A ring of 25 squares around 2/5 of a flux quantum

· · · A B · ·
· · · C D E ·
· · F G H I J
K L M N O P Q
R S ○ ○ T · ·
U V W X Y · ·

A flux f = 2/5 threads the hole ○, and the lettered unit squares are field-free, with Neumann walls. Bound the lowest eigenvalue λ₁ of the continuum magnetic Laplacian.

Bounds, including those on the difference between two levels, are rounded outwards (lower ones down, upper ones up). Gaps and that difference come from the printed bounds.

For an upper bound, let ψ have constant modulus, and let its phase change only across the strips from the hole to the outside: T, W and X of length 1; FM and RS of length 2; ACGN of length 4. They add like resistors, to Σ1/length = 17/4, so λ₁ ≤ (4π/5)²/(25×17/4) ≤ 0.0595.

From below, split ψ into its means on the squares and a remainder, which costs at least π². That gives 1/λ₁ ≤ 1/a + 1/π², where a is the lowest level of the squares' graph Laplacian, with the phase 4π/5 on VW. Less 0.0231, that matrix has these Gaussian pivots:

square | neighbours | diagonal | pivot
A | B C | 1.9769 | 1.977
B | A D | 1.9769 | 1.471
C | A D G | 2.9769 | 2.297
D | B C E H | 3.9769 | 2.511
E | D I | 1.9769 | 1.579
F | G M | 1.9769 | 1.977
G | C F H N | 3.9769 | 2.865
H | D G I O | 3.9769 | 2.896
I | E H J P | 3.9769 | 2.735
J | I Q | 1.9769 | 1.611
K | L R | 1.9769 | 1.977
L | K M S | 2.9769 | 2.471
M | F L N | 2.9769 | 1.952
N | G M O | 2.9769 | 1.757
O | H N P T | 3.9769 | 2.608
P | I O Q | 2.9769 | 1.848
Q | J P | 1.9769 | 0.406
R | K S U | 2.9769 | 2.319
S | L R V | 2.9769 | 1.656
T | O Y | 1.9769 | 0.949
U | R V | 1.9769 | 1.328
V | S U W | 2.9769 | 0.916
W | V X | 1.9769 | 0.885
X | W Y | 1.9769 | 0.847
Y | T X | 1.9769 | 0.0022

All 25 are positive, so a > 0.0231 and λ₁ ≥ 0.0230. On Crouzeix–Raviart triangles of diameter h:

h | edges | Liu's bound | linear Ritz | gap/Ritz | time
1 | 166 | 0.0253 | 0.0315 | 20% | 50 ms
1/2 | 632 | 0.0268 | 0.0293 | 8.5% | 70 ms
1/4 | 2464 | 0.02753 | 0.02849 | 3.4% | 0.1 s
1/8 | 9728 | 0.02780 | 0.02819 | 1.4% | 0.6 s

Given Liu's bound on a higher level, Lehmann–Goerisch with quartic elements encloses two.

f | graph bound | given | λ₁ | λ₂ | strips' bound
1/10 | 0.00181 | λ₃ ≥ 0.388 | 0.002221 to 0.002222 | 0.1436 to 0.1437 | 4π²/10625 ≤ 0.00372
1/5 | 0.00704 | λ₃ ≥ 0.391 | 0.008595 to 0.008596 | 0.1333 to 0.1334 | 16π²/10625 ≤ 0.0149
3/10 | 0.0147 | λ₃ ≥ 0.393 | 0.01805 to 0.01807 | 0.1191 to 0.1192 | 36π²/10625 ≤ 0.0335
2/5 | 0.0230 | λ₃ ≥ 0.396 | 0.02799 to 0.02800 | 0.1054 to 0.1055 | 64π²/10625 ≤ 0.0595
9/20 | 0.0259 | λ₃ ≥ 0.396 | 0.03148 to 0.03149 | 0.1009 to 0.1010 | 81π²/10625 ≤ 0.0753
1/2 | 0.0270 | λ₃ ≥ 0.396 | 0.03279 to 0.03280 | 0.09923 to 0.09925 | 4π²/425 ≤ 0.0929

At f = 1/2 they avoid crossing by 0.0664 to 0.0665, and the lower quartic state has these probabilities, in percent and uncertified:

  ·   ·   · 6.6 6.7   ·   ·
  ·   ·   · 6.2 6.3 6.4   ·
  ·   · 4.6 5.3 5.7 6.1 6.3
2.2 2.7 3.9 4.6 4.7 5.6 6.2
1.7 1.7   ○   ○ 2.7   ·   ·
1.3 0.9 0.1 0.3 1.2   ·   ·